Free energy of the Ashkin–Teller model on the square lattice with two types of bond

The infinite square lattice has a site at each integer (x,y). Sites that differ by (1,0) share a bond of type 1, and those that differ by (0,1) share a bond of type 2. Each site has an arrow at 0, 1, 2 or 3 right angles. δᵢⱼ is 1 for parallel arrows, oᵢⱼ is 1 for opposite ones, and both are otherwise 0. The Boltzmann weight has a factor (3/2)^δᵢⱼ for each bond of type 1, 8^δᵢⱼ for each bond of type 2 and 3^oᵢⱼ for each bond. Bound κ = lim Z^(1/N), where Z sums these weights on a rectangle of N sites with free boundaries. The free energy per site is −kT ln κ.

Bounds are rounded outwards (lower ones down, upper ones up). Gaps and percentages come from the printed numbers.

Let λₙ and μₙ be the growth factors of Z per row on an open strip and on a cylinder, with rows of n sites along x. Building Z column by column instead uses a matrix S that is symmetric, because the weights are mirror symmetric. Rayleigh's principle for S, with half of a strip as trial vector, gives κ^(n−m) ≥ λₙ/λₘ for odd m < n, and tr Sⁿ gives κⁿ ≤ μₙ for even n (Calkin–Wilf).

Each growth factor is the top eigenvalue of a transfer matrix T. Rows equivalent under spatial symmetry, exchanging 1 with 3, exchanging 0 with 2 or exchanging 0 with 1 and 2 with 3 form one class. Entry (i, j) sums the weights of all rows of class j that can follow one of class i.

Strip of 1, on 0 alone: λ₁ = 13.
Strip of 2, on 00, 01, 02: 2T = [225 88 300; 66 250 132; 150 88 450] maps (12, 7, 14) to (7516, 4390, 8716), so 8716/14 ≤ 2λ₂ ≤ 4390/7. Numerically, λ₂ ≈ 311.99.
Cylinder of 2, joined both ways round, on 00, 01, 02: 4T = [675 176 1800; 198 500 792; 450 176 2700] maps (36, 17, 47) to (111892, 52852, 146092), so 111892/36 ≤ 4μ₂ ≤ 52852/17. Numerically, μ₂ ≈ 777.08.
Strip of 3, on 000, 001, 002, 010, 012, 013, 020: 4T = [4869 2016 9576 672 472 2832 9576; 756 5700 2574 572 572 8100 2124; 2394 1716 14526 472 672 3432 9576; 756 1716 2124 3228 2128 3432 3024; 531 1716 3024 2128 3228 3432 2124; 531 4050 2574 572 572 11400 3024; 2394 1416 9576 672 472 4032 19476] maps (16, 7, 18, 6, 6, 8, 22) to (504576, 216720, 556776, 188460, 181260, 247770, 688176), so 181260/6 ≤ 4λ₃ ≤ 504576/16. Numerically, λ₃ ≈ 7785.6.
Cylinder of 3, on 000, 001, 002, 012: 8T = [14607 6048 86184 8496; 2268 13116 21816 19632; 7182 4848 115884 10896; 1593 9816 24516 26232] maps (34, 11, 42, 12) to (4284846, 1373244, 5295396, 1506594), so 1373244/11 ≤ 8μ₃ ≤ 5295396/42. Numerically, μ₃ ≈ 15755.

Each eigenvalue lies between a Rayleigh quotient and the largest ratio (Tv)ᵢ/vᵢ of a positive vector (Collatz–Wielandt), and what follows uses those enclosures unrounded, or the exact values. The table takes the best m, and gives the least gap so far in ln κ over the estimated entropy, Δ ≈ 0.43 per site. The time at n = 5 includes finding μ₅.
n | m | κ ≥ | κ ≤ | gap/Δ | time
2 | 1 | 23.9991 | 27.8762 | 35% | <0.01 s
3 | 1 | 24.4722 | – | 30% | <0.01 s
4 | 3 | 25.4033 | 26.1402 | 6.7% | <0.01 s
5 | 3 | 25.5124 | – | 5.7% | 0.03 s
6 | 5 | 25.7253 | 25.9270 | 1.8% | 0.1 s
7 | 5 | 25.7489 | – | 1.6% | 0.1 s
8 | 7 | 25.7936 | 25.8649 | 0.64% | 2 s
9 | 7 | 25.7983 | – | 0.60% | 3 s

Parity matters here: μ₃^(1/3) = 25.069 is below κ. Strips and cylinders with rows along y give 25.37 ≤ κ ≤ 26.05 up to n = 6.

Altogether 25.7983 ≤ κ ≤ 25.8649, so 3.2503 ≤ ln κ ≤ 3.2529. Averaging each interaction independently, like Pauling, gives κ ≈ 4 × 13/8 × 13/4 = 21.125, whose logarithm lies 46% of Δ below the lower bound.